Ground-state phase diagram of the hard-core lattice gas on the simple cubic lattice

The infinite simple cubic lattice consists of the integer points (x, y, z), with metric R² = x² + y² + z². Each site has an occupation n = 0 or 1, and H = Σ V nᵢnⱼ − Σ μ nᵢ, counting each pair once, with couplings labelled by symmetry class. No two particles may form a pair of class 1, 2 or 3.

class | R² | example | pairs per site
1 | 1 | (0,0,0) to (1,0,0) | 3
2 | 2 | (0,0,0) to (1,1,0) | 6
3 | 3 | (0,0,0) to (1,1,1) | 4
4 | 4 | (0,0,0) to (2,0,0) | 3
5 | 5 | (0,0,0) to (2,1,0) | 12

Bound the ground-state energy per site, E₀, for all real V₄, V₅ and μ.

With spatial averages θ = ⟨n⟩ and P = ⟨nᵢnⱼ⟩, the energy per site is E = −μθ + 3V₄P₄ + 12V₅P₅. An inequality that holds in every state of a small cluster can be averaged over all the cluster's symmetry images. That makes it a linear constraint on these moments in any configuration, periodic or not. Below, a, b, c, … are the values on a cluster's sites, in order, and brackets give the classes of their pairs.

On the tetrahedron a (0,0,0), b (2,0,0), c (0,1,0), d (0,0,1) [ac, ad, cd excluded; ab in class 4; bc, bd in 5], the integer N = a−b+c+d has ⟨N⟩ = 2θ and ⟨N²⟩ = 4θ − 2P₄ − 4P₅, so N(N−1) ≥ 0 gives L₁ = θ − P₄ − 2P₅ ≥ 0.
On the 6-site cluster a (0,−1,0), b (−1,0,0), c (0,0,0), d (1,0,0), e (0,1,0), f (0,0,2) [ab, ac, ad, bc, be, cd, ce, de excluded; ae, bd, cf in 4; af, bf, df, ef in 5], N = a+b+c+d+e−f has ⟨N⟩ = 4θ and ⟨N²⟩ = 6θ + 2P₄ − 8P₅, so N(N−1) ≥ 0 gives L₂ = θ + P₄ − 4P₅ ≥ 0.
On the cube a (0,0,0), b (1,0,0), c (0,1,0), d (1,1,0), e (0,0,1), f (1,0,1), g (0,1,1), k (1,1,1) [all pairs excluded], only one particle fits, so L₃ = 1 − 8θ ≥ 0.
On a (1,1,−1), b (0,0,0), c (1,0,0), d (2,0,0), e (0,1,0), f (1,1,0), g (2,1,0), k (0,2,0), l (1,2,0), m (2,2,0), o (0,0,1), p (1,0,1), r (2,0,1), s (0,1,1), t (1,1,1), u (2,1,1), v (0,2,1), w (1,2,1), β (1,1,2), add these lines, whose means follow the arrows:
  β − (a + b + m + r + v) − 2(d + k + o) − 5(g + l + p + s + u + w) − 6(c + e + f + t) → −64θ
  5(cl + eg) + 4(pw + su) + at + bd + bk + dm + km + or + ov − fβ → 24P₄
  5(cw + eu) + 4(gs + lp) + 2(ck + cm + de + dl + em + gk + ou + ow + pv + rs) + au + aw + bg + bl + rw + uv − (gβ + lβ + mr + mv) → 40P₅
  cv + ds + dw + er + go + kp + ku + lo − (ao + ar + av + bβ + dβ + kβ) − 2mβ → 0, in a further class 6, with R² = 6
Over 183 allowed states the least sum is −6, so L₄ = 3 − 32θ + 12P₄ + 20P₅ ≥ 0.
On a (0,0,−1), b (1,0,−1), c (0,1,−1), d (1,1,−1), e (0,−1,0), f (1,−1,0), g (−1,0,0), k (0,0,0), l (1,0,0), m (2,0,0), o (−1,1,0), p (0,1,0), r (1,1,0), s (2,1,0), t (0,2,0), u (1,2,0), v (0,0,1), w (1,0,1), β (0,1,1), γ (1,1,1), add:
  −2(a + b + c + d + e + f + g + m + o + s + t + u + v + w + β + γ) − 4(k + l + p + r) → −48θ
  2(av + bw + cβ + dγ + ep + fr + gl + km + kt + lu + or + ps) → 24P₄
  2(em + eo + er + fg + fp + fs + gr + gt + ks + ku + lo + lt + mp + mu + ou + st) + am + at + aw + aβ + bg + bu + bv + bγ + ce + cs + cv + cγ + df + do + dw + dβ + eβ + fγ + gw + mv + oγ + sβ + tv + uw → 56P₅
Over 203 allowed states the least sum is −4, so L₅ = 1 − 12θ + 6P₄ + 14P₅ ≥ 0.
On a cluster of 20 sites, optimized weights (not listed), checked on all 203 allowed states, give L₆ = 8 − 94θ + 45P₄ + 88P₅ ≥ 0.
On a (0,0,−1), b (1,0,−1), c (0,1,−1), d (1,1,−1), e (1,−1,0), f (0,0,0), g (1,0,0), k (2,0,0), l (−1,1,0), m (0,1,0), o (1,1,0), p (2,1,0), r (0,2,0), s (1,2,0), t (0,0,1), u (1,0,1), v (2,0,1), w (0,1,1), β (1,1,1), γ (2,1,1), ζ (0,2,1), η (1,2,1), κ (1,1,2), add:
  e + l + κ − (b + c + d + k + p + r + s + γ + η) − 2(f + u + w) − 3(g + m + o + β) → −24θ
  3(dβ + gs + mp) + bu + cw + fk + fr + uη + wγ − (eo + lo + oκ) → 12P₄
  bβ + cβ + gr + gη + km + mγ − (em + eβ + gl + gκ + lβ + mκ) − 2(de + dl + ep + ls + pκ + sκ) → −12P₅
  ew + fκ + lu − (dt + pt + st) → 0, in class 6
  2(el + eκ + lκ) − (av + aζ + bη + cγ + kr + vζ) → 0, in a further class 7, with R² = 8
Over 383 allowed states the least sum is −3, so L₇ = 1 − 8θ + 4P₄ − 4P₅ ≥ 0.
On a cluster of 25 sites, optimized weights (not listed), checked on all 1,138 allowed states, give L₈ = 5 − 59θ + 33P₄ + 56P₅ ≥ 0.

These, with the obvious P₄ ≥ 0 and P₅ ≥ 0, enclose a polytope with 9 vertices. As E is linear, its least value at a vertex bounds E₀ from below.

vertex | k with Lₖ = 0 | θ | P₄ | P₅ | E
I | 1, 2 | 0 | 0 | 0 | 0
II | 1, 3 | 1/8 | 1/8 | 0 | (3V₄ − μ)/8
III | 3, 4, 5, 6 | 1/8 | 1/12 | 0 | (2V₄ − μ)/8
IV | 1, 2, 3, 7 | 1/8 | 1/24 | 1/24 | (V₄ + 4V₅ − μ)/8
V | 2, 4, 6, 7, 8 | 1/9 | 0 | 1/36 | (3V₅ − μ)/9
VI | 5 | 1/12 | 0 | 0 | −μ/12
VII | 3, 4, 7 | 1/8 | 1/32 | 1/32 | (3V₄ + 12V₅ − 4μ)/32
VIII | 5, 6, 8 | 19/203 | 2/609 | 3/406 | (2V₄ + 18V₅ − 19μ)/203
IX | 5, 8 | 1/11 | 0 | 1/154 | (6V₅ − 7μ)/77

Periodic structures realize these:
I: the empty lattice.
II: particles only at (0,0,0), with periods (2,0,0), (0,2,0), (0,0,2) (8-site cell, space group Pm-3m).
III: particles only at (0,0,0), with periods (2,0,0), (0,2,0), (1,1,2) (8-site cell, space group I4/mmm).
IV: particles only at (0,0,0), with periods (2,0,0), (1,2,0), (1,0,2) (8-site cell, space group I4/mmm).
V: particles only where 4x − y − 2z ≡ 0 mod 9 (9-site cell, space group R-3).
VI: particles only where 3x + 5y − z ≡ 0 mod 12 (12-site cell, space group C2/m).
VII: particles only at (0,0,0), (2,1,0), (0,2,0), (2,3,1), (1,1,2), (3,1,2), (0,3,2), (2,3,3), with periods (4,0,0), (0,4,0), (0,0,4) (64-site cell, space group Pm-3n).

No structure was found for VIII or IX, so the bounds do not meet everywhere. At μ = 426, V₄ = 80, V₅ = 35, for example, IX and V give −36 ≤ E₀ ≤ −107/3, a gap of 0.93% of the range of the realized vertices' energies, −107/3 to 0. A realized vertex is a ground state wherever no adjacent vertex (in brackets) is lower:
I: 3V₄ ≥ μ (II), V₄ + 4V₅ ≥ μ (IV), 3V₅ ≥ μ (V), μ ≤ 0 (VI).
II: μ ≥ 3V₄ (I), V₄ ≤ 0 (III), 2V₅ ≥ V₄ (IV).
III: V₄ ≥ 0 (II), 24V₅ + μ ≥ 18V₄ (V), μ ≥ 6V₄ (VI), 12V₅ ≥ 5V₄ (VII), 48V₅ + 17μ ≥ 130V₄ (VIII).
IV: μ ≥ V₄ + 4V₅ (I), V₄ ≥ 2V₅ (II), μ ≥ 9V₄ + 12V₅ (V), V₄ + 4V₅ ≤ 0 (VII).
V: μ ≥ 3V₅ (I), 18V₄ ≥ 24V₅ + μ (III), 9V₄ + 12V₅ ≥ μ (IV), 27V₄ + 12V₅ ≥ 4μ (VII), 18V₄ + 32μ ≥ 447V₅ (VIII), 14μ ≥ 177V₅ (IX).
VI: μ ≥ 0 (I), 6V₄ ≥ μ (III), 72V₅ ≥ 7μ (IX).
VII: 5V₄ ≥ 12V₅ (III), V₄ + 4V₅ ≥ 0 (IV), 4μ ≥ 27V₄ + 12V₅ (V).

The last table starts from the box in which each moment has its own range, and admits the Lₖ by cluster size. It counts the region's vertices and those that a structure realizes. The searches whose results were kept took 0.8 s, with candidate clusters and inequalities already listed.

inequalities | vertices | realized | relative volume
none | 8 | 1 | 9010
up to 4 sites | 4 | 1 | 751
up to 6 sites | 5 | 1 | 626
up to 8 sites | 5 | 3 | 1.22
up to 19 sites | 7 | 5 | 1.03
up to 20 sites | 8 | 6 | 1.003
up to 23 sites | 8 | 7 | 1.00003
up to 25 sites | 9 | 7 | 1.00000